The anatomy of a DQG certificate for 1,2,4-trioxolane (C₂H₄O₃) with C1–H2 and C2–H3 at 1.3 Å, (10e, 10o)

The model geometry is C2, with these bond lengths in Å: C1–O1, C2–O1 1.41; C1–O3, C2–O2 1.40; O2–O3 1.42; C1–H1, C2–H4 1.09; C1–H2, C2–H3 1.10. Angles: C2–O1–C1 105°, O3–C1–O1 106°, H1–C1–O1 111°, H2–C1–O1 109°. Dihedrals: H1–C1–O1–C2 −130°, H2–C1–O1–C2 107°, C2–O1–C1–O3 about −14°. From there C1–H2 and C2–H3 are set to 1.3 Å, the pieces moving rigidly. H is the Coulomb Hamiltonian of 10 electrons in the 10 natural orbitals of a ¹A CASSCF/6-31G solution, with 15 inner orbitals (8 a, 7 b) kept full. This finite model is defined by its integrals in double precision, and its lower bounds say nothing about the continuum.

Orbitals (C2 labels; main atomic weights):
1 (a): σ(C1–H1, C2–H4); H1/H4 1s 38%, C 2p 34%
2 (b): σ(C1–H1, C2–H4); H1/H4 1s 40%, C 2p 39%
3 (a): σ(C1–H2, C2–H3); C 2p 47%, H2/H3 1s 43%
4 (b): σ(C1–H2, C2–H3); H2/H3 1s 45%, C 2p 43%
5 (a): σ(O2–O3); O2/O3 2p 95%
6 (b): σ*(O2–O3); O2/O3 2p 87%, O2/O3 2s 10%
7 (a): σ*(C1–H2, C2–H3); H2/H3 1s 54%, C 2p 30%
8 (b): σ*(C1–H2, C2–H3); H2/H3 1s 52%, C 2p 30%
9 (a): σ*(C1–H1, C2–H4); H1/H4 1s 56%, C 2p 26%
10 (b): σ*(C1–H1, C2–H4); H1/H4 1s 54%, C 2p 29%

The determinant Φ with occupations |2222200000⟩ lies at −302.3206 hartree. E is H's lowest singlet eigenvalue, in millihartree (mEh) from there, and −E will be called the correlation energy. Which spin and symmetry blocks of the D, Q and G conditions carry the lower bound, and which squares hold its slack?

Energy bounds are rounded outwards (lower ones down, upper ones up). The gaps and percentages that follow come from the printed numbers, except the channels' shares in Φ and Ψ, which are rounded to add up to 100%.

⟨H⟩ is linear in the one- and two-electron density matrices (the moments), so its minimum under conditions that every state obeys is a lower bound, here certified in interval arithmetic. The minimizing moments are called the optimum. With annihilators a, occupations n = a†a and their total N, ⟨B†B⟩ ≥ 0 for any linear combination B of monomials aa (D), a†a† (Q) or a†a (G). The moments are spin-invariant, and obey the sum rules ⟨X(N − 10)⟩ = ⟨XS_z⟩ = 0 for X = 1 or a†a. So the 10 electrons form 15 singlet and 30 triplet pairs, as do the 10 holes. The singlet operators are P(p,q) = (a_p↑a_q↓ + a_q↑a_p↓)/√2, P(p,p) = a_p↑a_p↓ and C(p,q) = (a†_p↑a_q↑ + a†_p↓a_q↓)/√2, and the triplets are represented by R(p,q) = a_p↑a_q↑ and M(p,q) = a†_p↑a_q↓. Each condition thus splits into a singlet and a triplet channel, which are matrices with a row for each operator.

Full CI (9,752 ¹A functions) gives a state Ψ with the leading weights |2222200000⟩ 0.913, |2222020000⟩ 0.031, |2211201100⟩ 0.016, |1122200011⟩ 0.0065, |2220202000⟩ 0.0042, |2220200200⟩ 0.0041 and occupations 1.982, 1.981, 1.963, 1.961, 1.933, 0.067, 0.038, 0.037, 0.020, 0.019. Ψ proves E ≤ −131.79 and is numerically exact, so a lower bound's gap to that is its own slack. DQG gives E ≥ −135.58 in 1.9 s, a gap of 3.79 mEh, or 2.9% of the correlation energy.

The multipliers found write H − L = Σ w B†B, with L the bound and w ≥ 0 in mEh, up to the sum rules and the spin average. So in Φ the squares add up to −L = 135.58 mEh. These are the largest, with the leading terms of each normalized B (all such details are uncertified).
block | terms of B that annihilate Φ | its other terms | w | ⟨B†B⟩ in Φ | product
G singlet B | 0.93 C(5,6) + … | 0.18 C(6,5) + … | 737 | 0.033 | 24.3
G singlet A | 0.57 C(1,9) + 0.57 C(2,10) + 0.27 C(3,7) + … | 0.22 C(5,5) − 0.08 C(1,1) − 0.07 C(2,2) + 0.07 C(10,2) + 0.07 C(9,1) + … | 1052 | 0.018 | 18.9
G singlet B | 0.52 C(4,7) + 0.50 C(3,8) + 0.30 C(7,8) + … | 0.07 C(7,4) + 0.07 C(8,3) − 0.03 C(10,1) − 0.02 C(9,2) + 0.01 C(7,2) + … | 799 | 0.011 | 8.79
G singlet B | 0.61 C(2,9) + 0.60 C(1,10) + 0.18 C(10,9) + … | 0.06 C(9,2) + 0.06 C(10,1) − 0.03 C(8,3) − 0.02 C(7,4) − 0.02 C(9,4) + … | 971 | 0.0088 | 8.54
That is 45% of the sum.

In Ψ they add up to the gap, and the bound would be exact if every B annihilated Ψ. These are the largest there.
block | terms of B that annihilate Φ | its other terms | w | ⟨B†B⟩ in Ψ | product
G singlet B | 0.44 C(3,8) + 0.41 C(4,7) + 0.25 C(1,4) + … | 0.05 C(7,4) + 0.04 C(8,3) + 0.01 C(6,1) + … | 560 | 0.00042 | 0.235
G singlet A | 0.44 C(3,7) + 0.43 C(4,8) + 0.26 C(1,3) + … | −0.21 C(3,3) − 0.20 C(4,4) + 0.17 C(1,1) + 0.17 C(2,2) + 0.08 C(5,5) + … | 570 | 0.00039 | 0.222
G singlet B | 0.35 C(7,10) + 0.31 C(3,2) − 0.31 C(8,9) + … | −0.02 C(7,4) + … | 45.2 | 0.0046 | 0.208
G singlet A | 0.45 C(4,8) + 0.45 C(3,7) + 0.27 C(7,7) + … | 0.25 C(4,4) + 0.24 C(3,3) − 0.20 C(5,5) − 0.15 C(1,1) − 0.14 C(2,2) + … | 823 | 0.00020 | 0.165
That is 22% of the sum.

Each channel's share of those two sums, over all its squares before rounding, and the bound without it:
channel | rows | in Φ | in Ψ | E ≥ without it | factor on the gap
D singlet | 55 | 8% | 6% | −137.66 | ×1.55
D triplet | 45 | < 1% | 13% | −135.66 | ×1.02
Q singlet | 55 | 5% | 6% | −137.72 | ×1.56
Q triplet | 45 | < 1% | 3% | −135.63 | ×1.01
G singlet | 100 | 60% | 52% | −1293 | ×306
G triplet | 100 | 27% | 20% | −145.78 | ×3.69

Without the G singlet, the optimum violates G, for example on orbitals 3, 4 [σ(C1–H2, C2–H3)] and 7, 8 [σ*(C1–H2, C2–H3)]. Take B₁ = a†₈↓a₇↓ and B₂ = a†₃↑a₄↑.
rounded mean of | Ψ | optimum
B₁†B₁ = n₇↓(1−n₈↓) = n₇↓ − n₇↓n₈↓ | 0.019 | 0.019
B₂†B₂ = (1−n₃↑)n₄↑ = n₄↑ − n₃↑n₄↑ | 0.018 | −0.021
B₁†B₂ = a†₇↓a₈↓a†₃↑a₄↑ = a†₃↑a†₇↓a₈↓a₄↑ | −0.009 | −0.326
The last column's −0.021 for B₂ is already impossible, and the cross term makes it worse. For B = B₁ + B₂, ⟨B†B⟩ = 0.019 − 0.021 − 2×0.326 = −0.654, against 0.019 in Ψ.

Without the G triplet, the optimum violates G, for example on orbitals 7, 8 [σ*(C1–H2, C2–H3)]. Take B₁ = a†₈↑a₇↓ and B₂ = a†₇↑a₈↓.
rounded mean of | Ψ | optimum
B₁†B₁ = n₇↓(1−n₈↑) = n₇↓ − n₇↓n₈↑ | 0.010 | 0.002
B₂†B₂ = (1−n₇↑)n₈↓ = n₈↓ − n₇↑n₈↓ | 0.009 | 0.002
B₁†B₂ = a†₇↓a₈↑a†₇↑a₈↓ = −a†₇↑a†₇↓a₈↓a₈↑ | −0.009 | −0.009
In the last column the cross term's size exceeds the Cauchy–Schwarz limit √(0.002×0.002) = 0.002. For B = B₁ + B₂, ⟨B†B⟩ = 0.002 + 0.002 − 2×0.009 = −0.014, against 0.001 in Ψ.

Without the Q singlet, the optimum violates Q, for example on orbitals 1, 2 [σ(C1–H1, C2–H4)], 5 [σ(O2–O3)] and 6 [σ*(O2–O3)]. Take B₁ = a†₁↑a†₂↓ and B₂ = a†₅↓a†₆↑.
rounded mean of | Ψ | optimum
B₁†B₁ = (1−n₁↑)(1−n₂↓) = 1 − n₁↑ − n₂↓ + n₁↑n₂↓ | 0.0038 | 0.0075
B₂†B₂ = (1−n₅↓)(1−n₆↑) = 1 − n₅↓ − n₆↑ + n₅↓n₆↑ | 0.0006 | 0.0006
B₁†B₂ = a₂↓a₁↑a†₅↓a†₆↑ = a†₅↓a†₆↑a₂↓a₁↑ | 0.0000 | −0.0068
In the last column the cross term's size exceeds the Cauchy–Schwarz limit √(0.0075×0.0006) = 0.0021. For B = B₁ + B₂, ⟨B†B⟩ = 0.0075 + 0.0006 − 2×0.0068 = −0.0055, against 0.0044 in Ψ.

Without the D singlet, the optimum violates D, for example on orbitals 5 [σ(O2–O3)], 6 [σ*(O2–O3)] and 7 [σ*(C1–H2, C2–H3)]. Take B₁ = a₅↓a₅↑, B₂ = a₆↓a₆↑ and B₃ = a₇↓a₇↑.
rounded mean of | Ψ | optimum
B₁†B₁ = n₅↑n₅↓ | 0.966 | 0.965
B₂†B₂ = n₆↑n₆↓ | 0.033 | 0.033
B₃†B₃ = n₇↑n₇↓ | 0.009 | 0.011
B₁†B₂ = a†₅↑a†₅↓a₆↓a₆↑ | −0.178 | −0.177
B₁†B₃ = a†₅↑a†₅↓a₇↓a₇↑ | −0.001 | −0.006
B₂†B₃ = a†₆↑a†₆↓a₇↓a₇↑ | 0.000 | −0.009
For B = B₁ + 5B₂ + 3B₃, the last column gives ⟨B†B⟩ = 0.965 + 25×0.033 + 9×0.011 − 10×0.177 − 6×0.006 − 30×0.009 = −0.187, against 0.086 in Ψ.

Dropping a single symmetry block of G gives these lower bounds, and factors on the gap.
symmetry | rows | singlet | triplet
A | 50 | −252.1 (×31.7) | −141.30 (×2.51)
B | 50 | −1257 (×297) | −144.49 (×3.35)